Choosing N-representability conditions beyond P, Q and G: 8 electrons in 7 orbitals of the cation CCN=C=[OH+] with its C4–O–H11 angle at 85°

The cation C₃H₆NO⁺ (SMILES CCN=C=[OH+], with its heavy atoms numbered from the left), with its C4–O–H11 angle set to 85°. Bond lengths in Å: N–C4 1.15; C4–O 1.22. We keep 8 electrons in 7 localized RHF/6-31G orbitals, and freeze the other 30. Filled in the mean field: 1 = σ(C4–O), 2 = p(O), 3 = π(N–C4), 4 = π′(N–C4). Empty: 5 = π*(N–C4), 6 = π*′(N–C4), 7 = σ*(C4–O).

H = Σ h_pq E_pq + ½ Σ (pq|rs)(E_pq E_rs − δ_qr E_ps), where E_pq = a_p†a_q + b_p†b_q, and a and b annihilate up and down electrons. Our bounds are for this finite model, defined by these rounded integrals, with h_pq = h_qp, (pq|rs) = (qp|rs) = (rs|pq) and all others zero. Repulsion integrals under 10 were replaced by their mean field. All energies are in millihartree.
h11 = −5126, h22 = −3941, h33 = −3632, h44 = −3656, h55 = −3434, h66 = −3428, h77 = −3587, h12 = −2, h13 = −1, h14 = −8, h17 = 101, h23 = −143, h24 = −50, h25 = −24, h26 = −8, h35 = 194, h46 = 185, h56 = 19, h57 = −6, h67 = −47
(11|11) = 875, (11|22) = 650, (11|33) = 355, (11|44) = 367, (11|55) = 477, (11|66) = 460, (11|77) = 773, (22|22) = 729, (22|33) = 276, (22|44) = 278, (22|55) = 382, (22|66) = 351, (22|77) = 617, (33|33) = 565, (33|44) = 513, (33|55) = 511, (33|66) = 486, (33|77) = 364, (44|44) = 554, (44|55) = 477, (44|66) = 524, (44|77) = 375, (55|55) = 534, (55|66) = 496, (55|77) = 480, (66|66) = 541, (66|77) = 463, (77|77) = 738
(12|12) = 65, (13|13) = 11, (14|14) = 12, (15|15) = 25, (16|16) = 24, (17|17) = 184, (23|23) = 10, (25|25) = 61, (26|26) = 10, (27|27) = 31, (34|34) = 23, (35|35) = 144, (36|36) = 15, (37|37) = 13, (45|45) = 15, (46|46) = 153, (47|47) = 15, (56|56) = 21, (57|57) = 39, (67|67) = 36
(11|17) = −75, (11|23) = 33, (11|24) = 10, (11|25) = 50, (11|26) = 15, (11|35) = −117, (11|46) = −121, (22|17) = −148, (22|25) = 125, (22|26) = 38, (22|35) = −72, (22|46) = −70, (33|17) = 65, (33|25) = −63, (33|26) = −17, (33|35) = 71, (33|46) = 61, (44|17) = 68, (44|25) = −54, (44|26) = −19, (44|35) = 48, (44|46) = 58, (55|17) = 60, (55|23) = 11, (55|25) = −40, (55|26) = −10, (55|35) = −12, (66|17) = 66, (66|25) = −39, (66|26) = −14, (77|17) = −60, (77|23) = 28, (77|25) = 48, (77|26) = 15, (77|35) = −113, (77|46) = −116
(12|13) = 13, (12|27) = −26, (12|37) = 13, (12|57) = −33, (12|67) = −10, (13|15) = −15, (13|37) = 11, (13|57) = −19, (14|16) = −16, (14|47) = 13, (14|67) = −20, (15|27) = −16, (15|37) = −16, (15|57) = 24, (16|47) = −17, (16|67) = 24, (17|23) = 15, (17|25) = −79, (17|26) = −24, (17|35) = −26, (17|46) = −27, (23|35) = −34, (23|46) = −28, (24|46) = −11, (25|26) = 17, (34|56) = 18, (35|46) = 119, (36|45) = 15, (37|57) = −21, (47|67) = −21

How cheaply can we bound the energy E of the lowest singlet to within 2? The variational 2-RDM (two-electron reduced density matrix) lower bound, or bootstrap, is a semidefinite program. Its unknowns are the one- and two-body moments (expectation values), and it minimizes ⟨H⟩ under conditions that the true state meets. The moments that it finds, the minimizer, need not be those of any state. They can be taken real, and averaged over spin rotations. We start with the sum rules ⟨N⟩ = 8, ⟨E_pq N⟩ = 8⟨E_pq⟩ and ⟨S²⟩ = 0, and with ⟨O†O⟩ ≥ 0 for every O that removes two electrons (the P condition), adds two (Q) or moves one (G). At each step we try further conditions, going on to larger ones, up to a limit, if none gains much. We shortlist them by their results, and from that list keep the cheapest that meets the target, or else the cheapest that gains at least half as much as the best.

For orbital 1, say, α1 = a1†a1, β1 = b1†b1, α1′ = 1 − α1, n1 = E11, m1 = 2 − n1, S1 is its spin, and z1, s1 and d1 project on zero, single and double occupation. A configuration lists the number of electrons in each orbital. The upper bound comes from a truncated configuration-interaction (CI) trial state, here multireference CISD (up to two electrons moved from 2222000 or 2211110), at −20566.50. Its main configurations, with their weights rounded down, are 2222000 94.0%, 2211110 1.9%, 2220020 1.4%, 2202200 1.1%, 1122101 0.34%, 0222002 0.32%. We build several such states with the help of full CI, which is affordable here, and pick one with a small error. Full CI also guides the search, by showing how much is left to gain. Numbers are computed in floating point unless they are called proved. Proved bounds are rounded outwards. Unproved energies and gains can be off by 1 in their last digit, as we round them so that they add up. Working uses the printed numbers, an expectation value given without working uses the unrounded moments, and a 0 may be a small number rounded.

Step 1. P, Q and G give −20576.54, which leaves a gap of 10.04. We show a few of the moments, rounded, in units of 10⁻⁴. We mostly pick ones that differ a lot from the trial state's, or that a test below depends on.
moment | meaning | trial state | minimizer
z1 | σ(C4–O) empty | 34 | 56
m2n6 | holes in p(O) times electrons in π*′(N–C4) | 17 | 214
m3n6 | holes in π(N–C4) times electrons in π*′(N–C4) | 250 | 356
m4n6 | holes in π′(N–C4) times electrons in π*′(N–C4) | 825 | 1053
n6n7 | electrons in π*′(N–C4) times electrons in σ*(C4–O) | 13 | 183
E64² | a pair from π′(N–C4) to π*′(N–C4) | −2371 | −2682
E41E76 | electrons from σ(C4–O) to π′(N–C4) and from π*′(N–C4) to σ*(C4–O) | 97 | 184
Against the trial state, the minimizer changes the terms of H that move no electrons by +14.4. Among the others, it saves most on moving a pair from π′(N–C4) to π*′(N–C4) (−4.8), then a pair from π(N–C4) to π*(N–C4) (−4.3), then a pair from σ(C4–O) to σ*(C4–O) (−3.4).
With K = n5 + n6 + n7 electrons excited, ⟨K(K − 1)⟩/⟨K⟩ would be 1 for double excitations alone. It is 1.07 in the trial state and 1.76 in the minimizer, whose excitations come in larger bunches.

To find the numbered tests, we scan thousands of simple inequalities at the minimizer, and pick a few that it breaks, favouring short ones with a large estimated gain. For contrast, we sometimes add one that it meets.

(1) An odd number of electrons in π(N–C4), π′(N–C4) and π*′(N–C4) leaves a net spin. With Y = m3 + m4 − n6 − 1 and T = S3 + S4 + S6, Y + 2Tz is odd, so its square is at least 1, and averaging over rotations gives 3Y² + 4T² ≥ 3.
⟨Y²⟩ = ⟨1 − m3 − m4 + 3 n6 + 2 z3 + 2 z4 + 2 d6 + 2 m3m4 − 2 m3n6 − 2 m4n6⟩ = 10000 − 551 − 613 + 3(665) + 2(168) + 2(195) + 2(234) + 2(241) − 2(356) − 2(1053) = 9689
⟨T²⟩ = ⟨¾ s3 + ¾ s4 + ¾ s6 + 2 S3·S4 + 2 S3·S6 + 2 S4·S6⟩ = ¾(214) + ¾(223) + ¾(197) + 2(−65) + 2(31) + 2(−127) = 153.5
⟨3Y² + 4T² − 3⟩ = 3(9689) + 4(153.5) − 30000 = −319, which is impossible. The trial state gives 137. Mixing in 319/456 ≈ 70% of the trial state would repair it, so alone it can close at most that much of the gap.

Erdahl's T2 condition is ⟨O†O + OO†⟩ ≥ 0 for any sum O of products of a creator followed by two annihilators. The three-body terms cancel.
(2) This tests the amplitude for moving two electrons from σ(C4–O) and π*′(N–C4) to π′(N–C4) and σ*(C4–O) with the T2 operators u = b1†a1a7 and v = b4†a1a6, writing (u,v) for ⟨u†v + vu†⟩.
(u,u) = ⟨α1β1′α7 + α1′β1α7′⟩ = ⟨½ m1 − z1 + ⅔ S1·S7⟩ = ½(151) − 56 + ⅔(−28) ≈ 0.8
(v,v) = ⟨α1β4′α6 + α1′β4α6′⟩ = ⟨½ m1 − ¼ m1m4 − ¼ m1n6 + ¼ m4n6 + ⅓ S1·S4 + ⅓ S1·S6 + ⅓ S4·S6⟩ = ½(151) − ¼(152) − ¼(186) + ¼(1053) + ⅓(1) + ⅓(−2) + ⅓(−127) ≈ 212
(u,v) = ⟨−a7†b4†b1a6⟩ = ⟨−⅓ E41E76 − ⅙ E71E46⟩ = −⅓(184) − ⅙(−40) ≈ −55
For O = 5u + v, (O,O) = 25(0.8) + 212 + 10(−55) = −318, which is impossible. The trial state gives 139.

T2′ extends T2 by letting each of its two squares add its own single annihilators, on any of the same orbitals, to O.
(3) This tests the amplitude for moving two electrons from π(N–C4) and π*(N–C4) to π′(N–C4) and π*′(N–C4) with the T2′ operators u = E54a6, v = n6a3 and w = m4a3.
(u,u) = ⟨n6 + ½ m4n5 − ½ m4n6 − ½ n5n6 − 2 S4·S5⟩ = 665 + ½(359) − ½(1053) − ½(492) − 2(43) = −14, which is already impossible
(v,v) = ⟨n6 + 2 d6⟩ = 665 + 2(234) = 1133
(w,w) = ⟨m4 + 2 z4⟩ = 613 + 2(195) = 1003
(u,v) = ⟨−½ E63E45⟩ = −½(−89) = 44.5
(u,w) = ⟨½ E63E45⟩ = ½(−89) = −44.5
(v,w) = ⟨m4n6⟩ = 1053
For O = u − v + w, (O,O) = −14 + 1133 + 1003 − 2(44.5) + 2(−44.5) − 2(1053) = −162, which is impossible. The trial state gives 36.

T1 is like T2, but for products of three annihilators. Braces limit O to some orbitals. Three sets in braces give the orbitals for each of O's three factors. Doublet or quartet limits O to that spin. We can ask that a few orbitals have a positive reduced density matrix, with only the electron numbers and spins that the other orbitals can complete. Its higher moments are new unknowns, shared with any other condition on those orbitals.
A condition's cost is its number of Lagrange multipliers: one for an equation or inequality, and r(r + 1)/2 for each spin block with r rows, which makes 3724 for P, Q and G. Its least eigenvalue is that of its matrix at the current minimizer, in the moments' units, with a row for each distinct product of operators. Its gain is the rise in the bound when we add it and solve again. A density matrix has a row for each allowed state. Higher moments are chosen to make the least eigenvalue as large as possible, even where kept conditions share them.
To search for good orbitals for a type of condition, we estimate the gains of many choices, solve with up to three of the most promising, and list the best. Other candidates may just take the orbitals of a numbered test. In all we solve with 18 conditions, and list 9.
condition | cost | least eigenvalue | gain
(1) alone | 1 | – | 0.17
(1) for every choice of orbitals | 35 | – | 0.33
T2 on {1,4}†{1}{6,7} | 46 | −12 | 0.24
density matrix of {1,2,7} | 105 | −0.76 | 0.42
quartet T1 on {1,2,3,4,6,7} | 210 | −15 | 0.50
T1 on {1,4}{6,7}{1,2,3,4} | 355 | −22 | 0.96
T2 on {4,5,6} | 423 | −27 | 0.29
quartet T2 on {2,3,4,5,6}†{3,5,6}{4,5,6} | 465 | −53 | 1.10
T2′ on {4,5,6}†{3,4}{4,6} | 480 | −45 | 0.61
We keep T1 on {1,4}{6,7}{1,2,3,4}, and the gap falls to 9.08.

Step 2.
moment | meaning | trial state | minimizer
m2n6 | holes in p(O) times electrons in π*′(N–C4) | 17 | 229
m4n6 | holes in π′(N–C4) times electrons in π*′(N–C4) | 825 | 1025
n5n6 | electrons in π*(N–C4) times electrons in π*′(N–C4) | 249 | 509
E53² | a pair from π(N–C4) to π*(N–C4) | −2151 | −2420
E64² | a pair from π′(N–C4) to π*′(N–C4) | −2371 | −2661
⟨K(K − 1)⟩/⟨K⟩ is 1.68, against 1.07 in the trial state.

(4) This tests the amplitude for moving two electrons from π(N–C4) and π*(N–C4) to π′(N–C4) and π*′(N–C4) with the T2 operators u = a5†a4a6, v = b5†b4a6 and w = b4†b3a4.
(u,u) = ⟨α4α5′α6 + α4′α5α6′⟩ = ⟨½ n6 + ¼ m4n5 − ¼ m4n6 − ¼ n5n6 − ⅓ S4·S5 + ⅓ S4·S6 − ⅓ S5·S6⟩ = ½(666) + ¼(389) − ¼(1025) − ¼(509) − ⅓(56) + ⅓(−133) − ⅓(−62) ≈ 4.4
(v,v) = ⟨β4β5′α6 + β4′β5α6′⟩ = ⟨½ n6 + ¼ m4n5 − ¼ m4n6 − ¼ n5n6 − ⅓ S4·S5 − ⅓ S4·S6 + ⅓ S5·S6⟩ = ½(666) + ¼(389) − ¼(1025) − ¼(509) − ⅓(56) − ⅓(−133) + ⅓(−62) ≈ 52
(w,w) = ⟨β3α4β4′ + β3′α4′β4⟩ = ⟨½ m4 − z4 − ⅔ S3·S4⟩ = ½(607) − 198 − ⅔(−59) ≈ 145
(u,v) = ⟨a4†b5†b4a5⟩ = ⟨−⅔ S4·S5⟩ = −⅔(56) ≈ −37
(u,w) = ⟨−a6†b4†b3a5⟩ = ⟨−⅓ E43E65 − ⅙ E63E45⟩ = −⅓(−83) − ⅙(−70) ≈ 39
(v,w) = 0
For O = 5u + 2v − w, (O,O) = 25(4.4) + 4(52) + 145 + 20(−37) − 10(39) − 4(0) = −667, which is impossible. The trial state gives 216. So alone it can close at most 667/883 ≈ 76% of the gap.

(5) This tests the amplitude for moving two electrons from π(N–C4) and π*(N–C4) to π′(N–C4) and π*′(N–C4) with the T2′ operators u = E54a6, v = n6a3 and w = m4a3.
(u,u) = ⟨n6 + ½ m4n5 − ½ m4n6 − ½ n5n6 − 2 S4·S5⟩ = 666 + ½(389) − ½(1025) − ½(509) − 2(56) = −18.5, which is already impossible
(v,v) = ⟨n6 + 2 d6⟩ = 666 + 2(214) = 1094
(w,w) = ⟨m4 + 2 z4⟩ = 607 + 2(198) = 1003
(u,v) = ⟨−½ E63E45⟩ = −½(−70) = 35
(u,w) = ⟨½ E63E45⟩ = ½(−70) = −35
(v,w) = ⟨m4n6⟩ = 1025
For O = 2u − v + w, (O,O) = 4(−18.5) + 1094 + 1003 − 4(35) + 4(−35) − 2(1025) = −307, which is impossible. The trial state gives 135.

We solve with 25 conditions, and list 12. From a long list like this one we also drop some at random, but never the best of all.
condition | cost | least eigenvalue | gain
(4) alone | 1 | – | 0.27
(4) with any coefficients | 6 | −23 | 0.31
(5) with any coefficients | 6 | −51 | 0.26
quartet T2 on {5,6}†{3,5,6}{4,5,6} | 78 | −36 | 0.35
density matrix of {4,5,6} | 105 | −2.5 | 0.40
T1 on {2,5,6}{2,5,6}{3,4,6} | 328 | −40 | 0.82
T2 on {4,5,6} | 423 | −30 | 0.35
quartet T2 on {2,3,4,5,6}†{3,5,6}{4,5,6} | 465 | −48 | 0.97
T2′ on {4,5,6}†{3,4}{4,6} | 480 | −35 | 0.50
quartet T2 on {1,2,3,4,5,6}†{3,5,6}{4,5,6} | 666 | −48 | 0.98
T1 on {2,3,4,5,6} | 875 | −50 | 1.15
density matrix of {3,4,5,6} | 902 | −1.8 | 2.53
We keep the density matrix of {3,4,5,6}, and the gap falls to 6.55.

Step 3.
moment | meaning | trial state | minimizer
z1 | σ(C4–O) empty | 34 | 48
m1m4 | holes in σ(C4–O) times holes in π′(N–C4) | 9 | 120
m4n7 | holes in π′(N–C4) times electrons in σ*(C4–O) | 11 | 135
E41E76 | electrons from σ(C4–O) to π′(N–C4) and from π*′(N–C4) to σ*(C4–O) | 97 | 182
E53E64 | electrons from π(N–C4) to π*(N–C4) and from π′(N–C4) to π*′(N–C4) | −2715 | −2823
⟨K(K − 1)⟩/⟨K⟩ is 1.44, against 1.07 in the trial state.

(6) The spin of σ(C4–O) can't pair fully with p(O) and σ*(C4–O) at once. They have spin j ≤ 1, and its product with a spin ½ is at least −(j + 1)/2. So S1·(S2 + S7) ≥ −s1.
⟨s1 + S1·S2 + S1·S7⟩ = 45 + (−12) + (−28) = 5, so it holds. The trial state gives 13.8.

(7) This tests the amplitude for moving two electrons from σ(C4–O) and π*′(N–C4) to π′(N–C4) and σ*(C4–O) with the T2 operators u = b1†a1a7, v = b1†a4a6, w = b2†a2a7 and x = b4†a1a6.
(u,u) = ⟨α1β1′α7 + α1′β1α7′⟩ = ⟨½ m1 − z1 + ⅔ S1·S7⟩ = 4
(v,v) = ⟨β1′α4α6 + β1α4′α6′⟩ = ⟨½ m4 − ¼ m1m4 + ¼ m1n6 − ¼ m4n6 + ⅓ S1·S4 + ⅓ S1·S6 + ⅓ S4·S6⟩ = 5
(w,w) = ⟨α2β2′α7 + α2′β2α7′⟩ = ⟨½ m2 − z2 + ⅔ S2·S7⟩ = 38
(x,x) = ⟨α1β4′α6 + α1′β4α6′⟩ = ⟨½ m1 − ¼ m1m4 − ¼ m1n6 + ¼ m4n6 + ⅓ S1·S4 + ⅓ S1·S6 + ⅓ S4·S6⟩ = 193
(u,v) = ⟨a1†a7†a6a4⟩ = ⟨⅙ E14E76 − ⅙ E74E16⟩ = 2
(u,w) = ⟨−a1†b2†b1a2⟩ = ⟨⅔ S1·S2⟩ = −8
(u,x) = ⟨−a7†b4†b1a6⟩ = ⟨−⅓ E41E76 − ⅙ E71E46⟩ = −51
(v,w) = 0
(v,x) = ⟨−a4†b4†b1a1⟩ = ⟨−½ E41²⟩ = −30
(w,x) = 0
For O = 4u + v + w + x, (O,O) = 16(4) + 5 + 38 + 193 + 8(2) + 8(−8) + 8(−51) + 2(0) + 2(−30) + 2(0) = −216, which is impossible. The trial state gives 108.

We solve with 15 conditions, and list 8.
condition | cost | least eigenvalue | gain
(7) with any coefficients | 10 | −12 | 0.30
T2 on {1,2} | 39 | 14 | 0.00
T2′ on {1,5,7} | 606 | −9.3 | 0.06
quartet T1 | 630 | −14 | 0.20
T2 on {1,2,4}†{6,7}{1,2,4} | 837 | −14 | 0.34
T1 on {2,3,4,5,6} | 875 | −15 | 0.22
density matrix of {1,4,6,7} | 902 | −0.77 | 1.33
quartet T2 on {1,2,3,4,5,6,7}†{1,6,7}{4,6,7} | 903 | −18 | 0.67
We keep the density matrix of {1,4,6,7}, and the gap falls to 5.22.

Step 4.
moment | meaning | trial state | minimizer
m1n7 | holes in σ(C4–O) times electrons in σ*(C4–O) | 183 | 227
m3n7 | holes in π(N–C4) times electrons in σ*(C4–O) | 8 | 83
n5n7 | electrons in π*(N–C4) times electrons in σ*(C4–O) | 43 | 120
E64² | a pair from π′(N–C4) to π*′(N–C4) | −2371 | −2488
E53E64 | electrons from π(N–C4) to π*(N–C4) and from π′(N–C4) to π*′(N–C4) | −2715 | −2801
Against the trial state, the minimizer changes the terms of H that move no electrons by +10.3. Among the others, it saves most on moving two electrons from π(N–C4) and π′(N–C4) to π*(N–C4) and π*′(N–C4) (−2.0), then a pair from π′(N–C4) to π*′(N–C4) (−1.8), then two electrons from σ(C4–O) and p(O) to π*(N–C4) and σ*(C4–O) (−1.7).
⟨K(K − 1)⟩/⟨K⟩ is 1.31, against 1.07 in the trial state.

(8) This tests the amplitude for moving two electrons from σ(C4–O) and π*(N–C4) to π(N–C4) and σ*(C4–O) with the T2 operators u = a5†a1a7, v = b1†a1b2, w = b2†a1b1 and x = b3†a1b1.
(u,u) = ⟨α1α5′α7 + α1′α5α7′⟩ = ⟨½ n7 + ¼ m1n5 − ¼ m1n7 − ¼ n5n7 − ⅓ S1·S5 + ⅓ S1·S7 − ⅓ S5·S7⟩ = 6
(v,v) = ⟨α1β1′β2 + α1′β1β2′⟩ = ⟨½ m1 − z1 − ⅔ S1·S2⟩ = 38
(w,w) = ⟨α1β1β2′ + α1′β1′β2⟩ = ⟨½ m2 + z1 − ½ m1m2⟩ = 76
(x,x) = ⟨α1β1β3′ + α1′β1′β3⟩ = ⟨½ m3 + z1 − ½ m1m3⟩ = 268
(u,v) = ⟨a7†b1†b2a5⟩ = ⟨⅓ E12E75 + ⅙ E72E15⟩ = 16
(u,w) = ⟨a7†b2†b1a5⟩ = ⟨⅓ E21E75 + ⅙ E71E25⟩ = 7
(u,x) = ⟨a7†b3†b1a5⟩ = ⟨⅓ E31E75 + ⅙ E71E35⟩ = 35
(v,w) = 0
(v,x) = 0
(w,x) = ⟨−b3†b2 + b3†b2α1′ + b3†b2β1′⟩ = ⟨−½ E32 + ½ E32m1⟩ = −34
For O = 6u − 2v − w − x, (O,O) = 36(6) + 4(38) + 76 + 268 − 24(16) − 12(7) − 12(35) + 4(0) + 4(0) + 2(−34) = −244, which is impossible. The trial state gives 219. So alone it can close at most 244/463 ≈ 53% of the gap.

We solve with 22 conditions, and list 12.
condition | cost | least eigenvalue | gain
(8) alone | 1 | – | 0.09
T2 on {1,2,3,5}†{1}{1,2,7} | 246 | −8.5 | 0.16
T2′ on {1,5,7} | 606 | −4.5 | 0.02
T1 on {1,3,5,7}{1,3,5,7}{2,3,5,7} | 721 | −14 | 0.38
density matrix of {1,3,5,7} | 902 | −0.62 | 0.68
quartet T2 on {1,2,3,4,5,6,7}†{1,6,7}{4,6,7} | 903 | −5.5 | 0.03
T1 on {1,2,3,5,6,7} | 2695 | −17 | 0.75
quartet T2 on {1,3,4,5,7}†{1,4,5,6,7}{3,4,5,6,7} | 2850 | −13 | 0.39
T2′ on {1,3,5,7} | 2928 | −28 | 0.41
T1 on {5,6,7}{1,3,4,7}{1,2,5,6,7} | 2934 | −12 | 0.47
quartet T2 on {1,2,3,5,6,7} | 4095 | −17 | 0.84
all of T1 | 6958 | −21 | 1.42
The last addition has cut the gain of quartet T2 on {1,2,3,4,5,6,7}†{1,6,7}{4,6,7} from 0.67 to 0.03. We keep T1 on {1,2,3,5,6,7}, and the gap falls to 4.47.

Step 5.
moment | meaning | trial state | minimizer
n6 | electrons in π*′(N–C4) | 535 | 591
m4n7 | holes in π′(N–C4) times electrons in σ*(C4–O) | 11 | 79
n5n7 | electrons in π*(N–C4) times electrons in σ*(C4–O) | 43 | 108
E64² | a pair from π′(N–C4) to π*′(N–C4) | −2371 | −2491
E53E64 | electrons from π(N–C4) to π*(N–C4) and from π′(N–C4) to π*′(N–C4) | −2715 | −2800
⟨K(K − 1)⟩/⟨K⟩ is 1.27, against 1.07 in the trial state.

We solve with 9 conditions, and list 6.
condition | cost | least eigenvalue | gain
density matrices of {1,2,3}, {1,2,4}, {1,5,7} and {2,4,6} | 420 | −0.38 | 0.06
density matrix of {1,3,5,7} | 902 | −0.21 | 0.28
T2 on {1,3,5,7} | 2380 | −6.1 | 0.08
all of T1 | 6958 | −18 | 0.67
T2′ on {2,3,4,5,6}†{3,4,5,6}{2,3,4,5,6,7} | 17363 | −31 | 0.61
T2′ on {1,2,3,4,5,7}†{1,2,3,5,7}{1,2,3,5,6,7} | 29295 | −18 | 1.30
We keep all of T1, and the gap falls to 3.80.

Step 6.
moment | meaning | trial state | minimizer
n5 | electrons in π*(N–C4) | 547 | 598
n6 | electrons in π*′(N–C4) | 535 | 582
m4n7 | holes in π′(N–C4) times electrons in σ*(C4–O) | 11 | 59
E64² | a pair from π′(N–C4) to π*′(N–C4) | −2371 | −2502
E53E64 | electrons from π(N–C4) to π*(N–C4) and from π′(N–C4) to π*′(N–C4) | −2715 | −2781

condition | cost | least eigenvalue | gain
quartet T1 | 630 | 0 | 0.00
quartet T2 on {2,3,4,5,6}†{1,3,4,5,6,7}{2,3,4,5,6,7} | 5565 | −1.9 | 0.25
T2′ on {1,2,3,4,5,7}†{1,2,3,5,7}{1,2,3,5,6,7} | 29295 | −11 | 0.82
We keep T2′ on {1,2,3,4,5,7}†{1,2,3,5,7}{1,2,3,5,6,7}, and the gap falls to 2.98.

Step 7.
moment | meaning | trial state | minimizer
m2 | holes in p(O) | 87 | 112
n6 | electrons in π*′(N–C4) | 535 | 575
m4n7 | holes in π′(N–C4) times electrons in σ*(C4–O) | 11 | 55
E64² | a pair from π′(N–C4) to π*′(N–C4) | −2371 | −2483
E71E52 | electrons from σ(C4–O) to σ*(C4–O) and from p(O) to π*(N–C4) | 1118 | 1193
Against the trial state, the minimizer changes the terms of H that move no electrons by +6.94. Among the others, it saves most on moving a pair from π′(N–C4) to π*′(N–C4) (−1.71), then two electrons from σ(C4–O) and p(O) to π*(N–C4) and σ*(C4–O) (−1.15), then a pair from π(N–C4) to π*(N–C4) (−0.91).

condition | cost | least eigenvalue | gain
quartet T2 on {2,3,4,5,6}†{1,3,4,5,6,7}{2,3,4,5,6,7} | 5565 | −0.99 | 0.01
quartet T2 on {1,2,3,4,6,7}†{1,3,4,5,6,7}{2,3,4,5,6,7} | 8001 | −2.0 | 0.03
T2′ on {2,3,4,5,6} | 10455 | −14 | 0.26
We keep T2′ on {2,3,4,5,6}, and the gap falls to 2.72.

In one more step we solve with 4 conditions, but the one that we would keep narrows the gap by under 1%. We stop without it.

These seven additions cost 51562, and fall short of the target. Leaving out each addition in turn would lose 0.00, 0.22, 0.06, 0.00, 0.14, 0.81 and 0.26. For comparison, P, Q and G would leave 4.75 with all of T1 at a cost of 6958, or 2.04 with all of T2′ at a cost of 74781.

For the conditions that we kept, the Lagrange multipliers write H as a constant plus terms with nonnegative expectation values (a sum-of-squares certificate, too long to print). Rounding them and the trial state, checking in exact arithmetic and rounding the result outwards proves −20569.22 ≤ E ≤ −20566.50.
Evaluating the certificate in the trial state shows where the remaining gap is, rounded so as to add up: 0.05 in P, 0.22 in Q, 0.70 in G, 0.34 in the density matrix of {3,4,5,6}, 0.09 in the density matrix of {1,4,6,7}, 0.17 in all of T1, 0.71 in T2′ on {1,2,3,4,5,7}†{1,2,3,5,7}{1,2,3,5,6,7} and 0.44 in T2′ on {2,3,4,5,6}. The other conditions have under 0.01 each. Full CI gives −20567.78, so 1.28 of the gap is the trial state's own error.